The dipole moment μ_z of SbP from energy bounds alone

SbP has a bond of 2.20 Å, with z pointing from Sb to P. Ĥ is the Coulomb Hamiltonian of 10 electrons (28 more are frozen) in 8 orbitals: 7σ² 8σ² 9σ² 4π⁴ of Hartree–Fock (RHF) in def2-TZVP (whose core potential replaces a further 28 electrons, not counted in the labels), and the span of their 3 most occupied MP2 natural virtuals. Its rounded integrals define a finite-basis problem, not the continuum one. Energies are in mEh, with totals counted from E(RHF) = −579.994 Eh. The Fock levels are 7σ −818, 8σ −580, 9σ −365, 4π −327, 5π 46 and 10σ 285. Percentages are uncertified weights of vectors in excitations i → a of the RHF determinant (only the largest are listed).

ψ is the lowest of 328 ¹A₁ states (in C₂v), and A is the dipole moment μ_z, Σqz over all charges q, about the centre of nuclear charge (in D). Operators are projected on these states. Enclose ⟨A⟩ in ψ from the concavity of the lowest energy of Ĥ + λA, using a sharp floor under the second level and these trial states, found anew at each λ in fixed orbitals: configuration interaction truncated by excitation rank. Bounds are rounded outwards. Widths are taken from the printed bounds; other table entries, intermediate steps and diagnostics use unrounded values.

As exceptions, the worked example's bounds on ⟨A⟩, its δ, each λ* and ratios quoted in the text come from the printed numbers. The Ritz bound U is rounded up, and Temple's L down.

Shell by shell, RHF gives 28.720 (frozen electrons) − 2×4.076 (7σ) − 2×1.951 (8σ) − 2×2.630 (9σ) − 4×3.279 (4π) ≈ −1.71. A's spectrum lies between A₋ = −36.5 and A₊ = 37.7. With ψ as a trial state, the lowest ¹A₁ level of Ĥ + λ(A + 1.7) obeys E₀(λ) ≤ E₀(0) + λ(⟨A⟩ + 1.7). So ⟨A⟩ is enclosed by a Ritz bound U ≥ E₀(0) and Temple's L = E − σ²/(β − E) ≤ E₀(±λ), where E and σ are a trial state's mean energy and spread. β is the second level (at λ = 0, 94% 4π → 5π) rounded down, and is proved by an untimed Cholesky factorization after lifting the lowest state. λ is in mEh per D.

CISDTQ (251 functions) has U = −90.23. At λ = 5, L = −92.980 − 30.386²/(72 + 92.980) ≈ −98.58, so ⟨A⟩ ≥ −1.7 + (−98.58 + 90.23)/5 ≈ −3.4. At λ = −5, L = −95.127 − 28.351²/(65 + 95.127) ≈ −100.15, so ⟨A⟩ ≤ −1.7 + (−90.23 + 100.15)/5 ≈ 0.3.
λ | E | σ | β | L | ⟨A⟩
−20 | −157.25 | 51.3 | −10 | −175.13 | ≤ 2.6
−10 | −107.74 | 37.5 | 49 | −116.70 | ≤ 1.0
−5 | −95.13 | 28.4 | 65 | −100.15 | ≤ 0.3
−2 | −91.28 | 25.2 | 71 | −95.20 | ≤ 0.8
0 | −90.23 | 25.0 | 73 | −94.06 | –
2 | −90.41 | 26.3 | 74 | −94.62 | ≥ −3.9
5 | −92.98 | 30.4 | 72 | −98.58 | ≥ −3.4
10 | −103.46 | 39.1 | 62 | −112.68 | ≥ −4.0
20 | −148.38 | 48.5 | 20 | −162.32 | ≥ −5.4

Summed over excited states, the uncertified curvature −E₀″(0) is χ = 2×2.90²/256 (65% 4π → 5π) + 2×2.81²/481 (31% 9σ 4π → 5π 10σ) + 2×7.10²/488 (53% 9σ → 10σ) + 2×1.45²/649 (36% 8σ 4π → 5π 10σ) + … ≈ 0.318. If the uncertainty δ = U − L(0) = 3.83 and χ stayed constant, ±λ would give a width of 2δ/λ + χλ, which is least, 3.1, at λ* = √(7.66/0.318) ≈ 4.9. Of the actual 3.7, rounding aside, about 53% comes from the errors of L, 44% from curvature and the rest from the error of U.

For each trial space, trying round λ in a range set by λ*, the excitation gap and A's spread, and with the width in units of 0.218, the distance from RHF's −1.709 to the uncertified true −1.491:
trial | dimension | ms each | δ | λ* | best λ tried | lower | upper | width
RHF | 1 | <0.1 | 1100 | 83 | ±10 | A₋ | A₊ | 340
CISD | 44 | 0.3 | 84 | 23 | 20, −10 | −14 | 13 | 120
CISDT | 127 | 0.8 | 70 | 21 | ±20 | −6.2 | 3.8 | 46
CISDTQ | 251 | 3 | 3.8 | 4.9 | ±5 | −3.4 | 0.3 | 17
CISDTQ5 | 309 | 4 | 2.1 | 3.6 | ±5 | −2.7 | −0.2 | 11

From CISDTQ to CISDTQ5, δ shrinks 1.8-fold and the width 1.5-fold. Every interval contains the RHF value, −1.71, so the direction of the correlation shift is not decided. ⟨A⟩ is negative, as CISDTQ5 is the first to prove, so that the P end is the negative one. Of the uncertified shift, 0.218, changes of occupation (chiefly 8σ −0.014, 9σ −0.032, 4π −0.194, 5π +0.211 and 10σ +0.037) supply 0.176. The other 0.042 is off-diagonal, A_pq times the density matrix, with its largest terms from 4π–5π (4×4.86×0.00272 ≈ 0.053), 8σ–10σ (2×0.260×(−0.0294) ≈ −0.015) and 7σ–8σ (2×4.41×0.00136 ≈ 0.012).

Varying Sb–P, with new orbitals but λ kept near its best value above, CISDTQ5 gives:
Sb–P | RHF value | β − U | δ | λ | lower | upper
1.90 Å | −1.43 | 223 | 0.48 | ±2 | −1.76 | −0.78
2.20 Å | −1.71 | 163 | 2.1 | ±5 | −2.7 | −0.2
2.60 Å | −1.91 | 115 | 11 | ±10 | −4.2 | 1.4
3.00 Å | −1.93 | 90 | 31 | ±10 | −5.2 | 3.0
3.50 Å | −2.12 | 87 | 49 | ±10 | −6 | 5